A moment bootstrap for the extended Hubbard model on the square tube at n = 1/2

Spin-½ electrons move on an infinite one-dimensional lattice with sites A, B, C and D in each cell. Each cell's bonds, with the far end's cell offset in brackets, are of two types:
  α (legs): A–A(1), B–B(1), C–C(1), D–D(1)
  β (rungs): A–B, A–D, B–C, C–D
Each site has four bonds.

  H = Σ_bonds [−t T_ij + V n_i n_j] + Σ_sites U d_i,

with T_ij = Σ_σ (c†_iσ c_jσ + h.c.), n_i = n_i↑ + n_i↓ and d_i = n_i↑ n_i↓. Here t = 1, V = 3 and U = 12. There are n = 1/2 electrons per site, or 2 per cell, and e is the ground-state energy per site. Which families of operators raise the lower bound on e most?

Bounds on e are rounded outwards (lower ones down, upper ones up), and a tiny safety margin can shift even round values. Gaps and percentages come from the rounded bounds.

For any operators O_a, the matrix ⟨O_a† O_b⟩ is positive semidefinite. The expectation values (moments) of a ground state averaged over the symmetries of H obey this. So the least energy of all symmetric moments that do, and that have the given density, is a lower bound, which a sum of squares certifies. Sites are named by position, so B1 is site B of cell 1. The equation of motion
  [c↑(A1), H] = −[c↑(A0) + c↑(B1) + c↑(D1) + c↑(A2)] + 12 n↓(A1) c↑(A1) + 3 [n(A0) + n(B1) + n(D1) + n(A2)] c↑(A1)
suggests which O to try.

Positive density matrices on single bonds, kept throughout, give e ≥ −2.0001. At that optimum the amplitudes g = ⟨c†_i↑ c_j↑⟩ around a site have Σg² = 4 × 0.250² ≈ 0.250, above Pauli's limit ⟨n↑⟩(1 − ⟨n↑⟩) = 0.250 × 0.750 ≈ 0.188. Operators are taken from windows: those of radius 0 to 2, counted in bonds, around the sites A0 B0 C0 hold 3, 10 and 18 sites. Taking as O every c_i and c†_i in the largest window gives −1.3272. That optimum has Σg² = 2 × 0.1900² + 2 × 0.1418² ≈ 0.112. The site is empty, spin up, spin down or doubly occupied with probabilities 0.500, 0.250, 0.250 and 0, for which Cauchy–Schwarz allows 0.250(√0.500 + √0)² ≈ 0.125. Adding b_iσ = (2n_i,−σ − 1)c_iσ gives −1.1534. With windows of radius 0, 1 and 2 this bound is −2.0001, −1.2501 and −1.1534.

Upper bounds come from trial states. Uncorrelated sites, filled at random so as to minimize just the on-site terms, have energy 1.5. A Hartree–Fock state in a doubled cell (local spins up to 0.48, a net spin of 0.03 per site, densities that differ by up to 0.91 on equivalent sites) gives e ≤ −0.2200. Matrix-product states of bond dimension 16, 40 and 100 give e ≤ −0.2211, −0.2254 and −0.2267. A gap is the distance from a lower bound to −0.2267, relative to the energy 1.5 + 0.2267 = 1.7267 gained over the uncorrelated sites.

Each round now tries every remaining family and keeps the best. One-site operators fill the window of radius 2, and the others that of radius 1, which has 14 bonds. Here a pair i, j is a bond; a triple i, j, k is any three connected sites; l is two bonds from i; ñ_i = n_i − 1; S is the spin. Adjoints and all spin components are included. The 4-site ρ is the density matrix of the sites A0 B0 A1 B1. A ground state also has ⟨[H, O]⟩ = 0, which is tried for number-conserving O of low degree whose equation needs no new moments. Trials above a size limit were skipped. Each entry is the rise of the rounded lower bound, in percent of the distance 0.9267 from −1.1534 to the upper bound, and 0 stands for anything under 0.05.
family | new moments at first | round 1 | round 2 | round 3 | round 4 | round 5 | round 6
{n_i, n_i², S_i, c†_i c_j} | 151 | 59.2 | 3.0 | 2.1 | 1.8 | 2.4 | kept
{c_i c_i, c_i c_j} | 59 | 10.3 | 0 | 0 | 0 | 0 | 0.1
ñ_i c_j | 107 | 63.8 | 5.7 | 4.8 | kept | kept | kept
S_i c_j | 141 | 27.3 | 10.9 | kept | kept | kept | kept
c†_i c_j c_j | 107 | 0 | 1.6 | 4.1 | 2.2 | 1.3 | 3.5
{c†_i b_j, b†_i b_j} | 328 | 5.7 | 0 | 0 | 0 | 0 | 4.7
S_i b_j | 141 | 23.8 | 8.8 | 1.6 | 0.6 | 0.5 | 0.3
ñ_i b_j | 107 | 63.9 | kept | kept | kept | kept | kept
ñ_i ñ_j c_k | 903 | 0 | 3.0 | not tried | not tried | not tried | not tried
c_i c_l | 61 | 0 | 0 | 0 | 0 | 0 | 0
S_i c_l | 221 | 1.3 | 0.5 | 0.9 | 1.1 | 1.0 | 0.7
4-site ρ | 275 | 33.3 | 4.7 | 4.0 | 2.5 | kept | kept
⟨[H, O]⟩ = 0 | 0 | no equations | no equations | no equations | no equations | no equations | 2.1
Once {n_i, n_i², S_i, c†_i c_j} is in, the gain from {c†_i b_j, b†_i b_j} grows from 0% to 4.7%. Once ñ_i b_j is in, the gain from ñ_i ñ_j c_k grows from 0% to 3.0%. Most of what ñ_i c_j offered in round 1 is also supplied by ñ_i b_j. Most of what {n_i, n_i², S_i, c†_i c_j} offered in round 1 is also supplied by ñ_i b_j.

In the ladder each row adds to those above it. The last columns are some uncertified means at one optimum. Sums and limits use their unrounded values.
added | moments | largest matrix | seconds for this solve alone | lower bound | gap | d_i | T_ij on α | n_i n_j on α | T_ij on β | n_i n_j on β | Σg² | its Cauchy–Schwarz limit
bonds only | 18 | 4 | <0.1 | −2.0001 | 103% | 0.000 | 1.000 | 0.000 | 1.000 | 0.000 | 0.250 | 0.125
c_i | 30 | 18 | <0.1 | −1.3272 | 64% | 0.000 | 0.760 | 0.000 | 0.567 | 0.000 | 0.112 | 0.125
b_i | 54 | 36 | <0.1 | −1.1534 | 54% | 0.000 | 0.701 | 0.000 | 0.453 | 0.000 | 0.087 | 0.125
ñ_i b_j | 161 | 64 | 0.2 | −0.5610 | 19% | 0.005 | 0.517 | 0.056 | 0.465 | 0.066 | 0.061 | 0.149
S_i c_j | 366 | 92 | 0.7 | −0.4604 | 14% | 0.006 | 0.453 | 0.056 | 0.427 | 0.061 | 0.048 | 0.151
ñ_i c_j | 557 | 120 | 2 | −0.4157 | 11% | 0.006 | 0.420 | 0.055 | 0.402 | 0.058 | 0.042 | 0.151
4-site ρ | 776 | 120 | 3 | −0.3925 | 9.6% | 0.004 | 0.402 | 0.055 | 0.382 | 0.059 | 0.038 | 0.148
{n_i, n_i², S_i, c†_i c_j} | 896 | 120 | 4 | −0.3701 | 8.3% | 0.004 | 0.394 | 0.059 | 0.381 | 0.060 | 0.038 | 0.147
{c†_i b_j, b†_i b_j} | 1421 | 149 | 10 | −0.3261 | 5.8% | 0.006 | 0.376 | 0.057 | 0.366 | 0.059 | 0.034 | 0.151

From the bound −0.3261 after round 6, leaving out {n_i, n_i², S_i, c†_i c_j} costs 0.0664; {c†_i b_j, b†_i b_j} costs 0.0440; c_i costs 0.0220; S_i c_j costs 0.0188; ñ_i c_j costs 0.0156; ñ_i b_j costs 0.0140; 4-site ρ costs 0.0056; b_i costs 0.0025.

The gap 0.0994 of the best bound splits among the terms of H by the difference of their uncertified means:
term | coefficient per site | mean in the bound | in the best trial state | part of the gap
d_i | 12 | 0.00566 | 0.00094 | −0.057
T_ij on α bonds | −1 | 0.37593 | 0.23455 | 0.141
n_i n_j on α bonds | 3 | 0.05742 | 0.03652 | −0.063
T_ij on β bonds | −1 | 0.36616 | 0.22556 | 0.141
n_i n_j on β bonds | 3 | 0.05862 | 0.03749 | −0.063

Result: −0.3261 ≤ e ≤ −0.2267, a gap of 5.8%.